An expectation value from energy bounds for a quadratic-plus-cubic potential on the line

(a) A particle on the line has H = −d²/dx² + V with V = 2|x|³ − x²/4 (ħ²/2m = 1). E₀ is its lowest energy. Enclose ⟨x²⟩₀, the average in the eigenstate of energy E₀.
(b) E₀ is its lowest energy among odd states. Enclose ⟨|x|⟩₀, the average in the eigenstate of energy E₀. The rest is as in (a).

Bounds are rounded outwards (lower ones down, upper ones up). Gaps and percentages come from the rounded numbers as printed.

(a) The ground state has no node, so work among even states. By symmetry all formulas are written for x > 0.

If H + λO ≥ e, then E₀ + λ⟨O⟩₀ ≥ e. With an upper bound on E₀, each sign of λ bounds ⟨O⟩₀ from one side. Here O = x². The state ψ = e^(−a²x²/2) has ⟨xⁿ⁺²⟩/⟨xⁿ⟩ = (n + 1)/(2a²) and ⟨x⟩ = 1/(√π·a), and kinetic energy a²/2. So ⟨H⟩ = a²/2 + 2/(√π·a³) − 1/(8a²), which has a minimum near a = 1.25, and a = 5/4 gives E₀ ≤ 25/32 + 128/(125√π) − 2/25 < 1.2790. That decimal is used below.

For real W(x), integrating ‖ψ′ + Wψ‖² by parts gives H = A†A + U, with A = d/dx + W and U = V + W′ − W² (W(0) = 0 leaves no boundary term). As A†A ≥ 0, H ≥ inf U, and a number lies under U if the difference can be written with no negative term.

With λ = 2, V becomes 2x³ + 7x²/4. For W = 7x/4,
  W′ = 7/4 and W² = 49x²/16
  U = 2x³ − 21x²/16 + 7/4
  U − 83/50 = 2x³ − 21x²/16 + 9/100 = (x − 2/5)²(2x + 11/320) + (81/320)(x − 26/45)² ≥ 0
so H + 2O ≥ 83/50 = 1.66. Hence ⟨O⟩₀ ≥ (83/50 − 1.279)/2 = 381/2000 > 0.190.

With λ = −2, V becomes 2x³ − 9x²/4. For W = x/2,
  W′ = 1/2 and W² = x²/4
  U = 2x³ − 5x²/2 + 1/2
  U + 1/8 = 2x³ − 5x²/2 + 5/8 = (x − 5/6)²(2x + 5/6) + 5/108 ≥ 0
so H − 2O ≥ −1/8 = −0.125. Hence ⟨O⟩₀ ≤ (−1/8 − 1.279)/(−2) = 351/500 = 0.702.

So 0.190 ≤ ⟨x²⟩₀ ≤ 0.702, a gap of 118% of the observable's standard deviation (0.434). Numerically (uncertified) ⟨x²⟩₀ ≈ 0.3242. On the same scale the lower bound misses it by 31%, and the upper by 87%.

(b) Writing ψ = xf(|x|) makes f a radial function in 3 dimensions, with ∇²f = f″ + 2f′/x and weight x². Below, x stands for |x|.

Here O = x. The state f = e^(−a²x²/2) has ⟨xⁿ⁺²⟩/⟨xⁿ⟩ = (n + 3)/(2a²) and ⟨x⟩ = 2/(√π·a), and kinetic energy 3a²/2. So ⟨H⟩ = 3a²/2 + 8/(√π·a³) − 3/(8a²), which has a minimum near a = 1.33, and a = 4/3 gives E₀ ≤ 8/3 + 27/(8√π) − 27/128 < 4.360. That decimal is used below.

For real W(x), integrating ‖f′ + Wf‖² by parts gives H = A†A + U, with A = d/dx + W and U = V + div W − W², where div W = W′ + 2W/x (it is enough to treat f that vanish near x = 0).

With λ = 4, V becomes 2x³ − x²/4 + 4x. For W = 17x/8 + 9/160,
  div W = 51/8 + 9/(80x) and W² = 289x²/64 + 153x/640 + 81/25600
  U = 2x³ − 305x²/64 + 2407x/640 + 163119/25600 + 9/(80x)
  x(U − 112/15) = 2x⁴ − 305x³/64 + 2407x²/640 − 84083x/76800 + 9/80 = (x − 19/20)²[2(x − 309/1280)² + 3847/819200] + 337x/48000 + 983/320000 ≥ 0
so H + 4O ≥ 112/15 > 7.466. Hence ⟨O⟩₀ ≥ (112/15 − 4.36)/4 = 233/300 > 0.776.

With λ = −4, V becomes 2x³ − x²/4 − 4x. For W = 15x/8 − 1 + 1/(4x),
  div W = 45/8 − 2/x + 1/(4x²) and W² = 225x²/64 − 15x/4 + 31/16 − 1/(2x) + 1/(16x²)
  U = 2x³ − 241x²/64 − x/4 + 59/16 − 3/(2x) + 3/(16x²)
  x²(U − 1/4) = 2x⁵ − 241x⁴/64 − x³/4 + 55x²/16 − 3x/2 + 3/16 = (x − 1/4)²[2x(x − 5/4)² + (143/64)(x − 625/572)² + 25561/512512] + (25/1792)(x − 9/8)² ≥ 0
so H − 4O ≥ 1/4 = 0.25. Hence ⟨O⟩₀ ≤ (1/4 − 4.36)/(−4) = 411/400 < 1.028.

So 0.776 ≤ ⟨|x|⟩₀ ≤ 1.028, a gap of 73% of the observable's standard deviation (0.347). Numerically (uncertified) ⟨|x|⟩₀ ≈ 0.8567. On the same scale the lower bound misses it by 23%, and the upper by 49%.